The best order of 7 unequal ions in a quartic well

7 classical particles move on the x axis: 4 of kind A (charge q = 1, trap energy 0.25x⁴), 2 of kind B (charge q = 2, trap energy 0.5x⁴) and 1 of kind C (charge q = 4, trap energy x⁴). A pair at distance r adds qq′/r. Find the order in the ground state, and enclose its energy E₀.

Bounds, including the cost of other orders, are rounded outwards (lower ones down, upper ones up), and the closest rival's energy down and its slack up. Percentages come from the printed bounds.

In a fixed order each pair energy is convex in x′ − x, so it lies above its tangent at trial positions, a constant force qq′/r². The particles then decouple. With G the net force on one from the others, minimizing qx⁴/4 − Gx gives E ≥ E_trial − Σ [qx⁴/4 − Gx + ¾(G⁴/q)^(1/3)] for that whole order. Take ABBAACA at −1.989, −1.4, −0.695, −0.098, 0.382, 1.171, 1.962. For each later particle, a row gives the distance, the pair energy and the force on that particle.
A₁ | 0.589, 3.39559, 5.765 | 1.294, 1.5456, 1.19443 | 1.891, 0.52882, 0.27965 | 2.371, 0.42176, 0.17788 | 3.16, 1.26582, 0.40058 | 3.951, 0.2531, 0.06406
B₂ | 0.705, 5.67376, 8.04788 | 1.302, 1.5361, 1.1798 | 1.782, 1.12233, 0.62982 | 2.571, 3.11163, 1.21028 | 3.362, 0.59488, 0.17694
B₃ | 0.597, 3.35008, 5.61153 | 1.077, 1.85701, 1.72424 | 1.866, 4.28725, 2.29756 | 2.657, 0.75273, 0.2833
A₄ | 0.48, 2.08333, 4.34028 | 1.269, 3.15209, 2.48392 | 2.06, 0.48544, 0.23565
A₅ | 0.789, 5.06971, 6.42549 | 1.58, 0.63291, 0.40058
C₆ | 0.791, 5.05689, 6.39303
particle | G | qx³ | slack
A₁ | −7.8816 | −7.86872 | 6.98×10⁻⁶
B₂ | −5.47972 | −5.488 | 2.92×10⁻⁶
B₃ | −0.67432 | −0.6714 | 1.46×10⁻⁶
A₄ | 0.01113 | −0.00094 | 0.00298
A₅ | 0.04615 | 0.05574 | 0.000109
C₆ | 6.4248 | 6.42289 | 1.11×10⁻⁷
A₇ | 7.55356 | 7.55261 | 3.91×10⁻⁸
The rows' pair energies sum to 7.41069 + 12.0387 + 10.24707 + 5.72086 + 5.70262 + 5.05689, and the trap adds 11.54038. The minimum for ABBAACA is therefore in [57.7141, 57.7173].

trial for ABBAACA | lower | upper | gap/E₀
equal spacing 0.7 from −2.2, matched to the equilibrium | 44 | 60 | 28%
equilibrium rounded to 0.1 | 57.23 | 57.75 | 0.90%
equilibrium rounded to 0.01 | 57.624 | 57.719 | 0.16%
equilibrium rounded to 0.001 | 57.7141 | 57.7173 | 0.0055%

The closest rival, ABABACA, taken at −1.99, −1.4, −0.84, −0.25, 0.37, 1.17, 1.96, has the unbalanced forces 0.074, −0.195, 0.18, −0.118, 0.008, 0.004, 0.054, so it can't go below its energy less its slack, 57.7953 − 0.0221 = 57.7732. Certifying all 54 orders (up to reflection) at their equilibria, in interval arithmetic, took 0.1 s. The table has the lowest 14 and the highest two.
rank | order | spacings | E, at least
1 | ABBAACA | 0.59, 0.70, 0.60, 0.48, 0.79, 0.79 | 57.71720
2 | ABABACA | 0.59, 0.56, 0.59, 0.62, 0.80, 0.79 | 57.7947
3 | ACAAABB | 0.79, 0.78, 0.47, 0.46, 0.57, 0.70 | 57.857
4 | AABBACA | 0.45, 0.55, 0.73, 0.63, 0.81, 0.79 | 57.871
5 | ACAABAB | 0.79, 0.78, 0.48, 0.59, 0.56, 0.56 | 57.907
6 | ABAABCA | 0.59, 0.56, 0.45, 0.60, 0.96, 0.79 | 57.928
7 | AABABCA | 0.45, 0.55, 0.59, 0.61, 0.97, 0.79 | 57.964
8 | ABBAAAC | 0.58, 0.69, 0.58, 0.45, 0.46, 0.75 | 57.987
9 | ACABAAB | 0.79, 0.80, 0.62, 0.57, 0.43, 0.55 | 58.027
10 | ABABAAC | 0.58, 0.55, 0.57, 0.59, 0.46, 0.76 | 58.035
11 | AACABBA | 0.47, 0.75, 0.83, 0.63, 0.72, 0.59 | 58.058
12 | ABAABAC | 0.58, 0.55, 0.44, 0.58, 0.60, 0.77 | 58.088
13 | AABBAAC | 0.45, 0.55, 0.72, 0.60, 0.47, 0.76 | 58.098
14 | AABABAC | 0.45, 0.55, 0.57, 0.59, 0.60, 0.77 | 58.109
53 | BAACAAB | 0.56, 0.45, 0.79, 0.79, 0.45, 0.56 | 58.88
54 | AAAACBB | 0.45, 0.42, 0.44, 0.79, 0.97, 0.72 | 58.90
The first equilibrium's energy is at most 57.71721. So 57.71720 ≤ E₀ ≤ 57.71721, and the ground state is ABBAACA. Any inequivalent order costs at least 0.077 more, about 0.13% of E₀.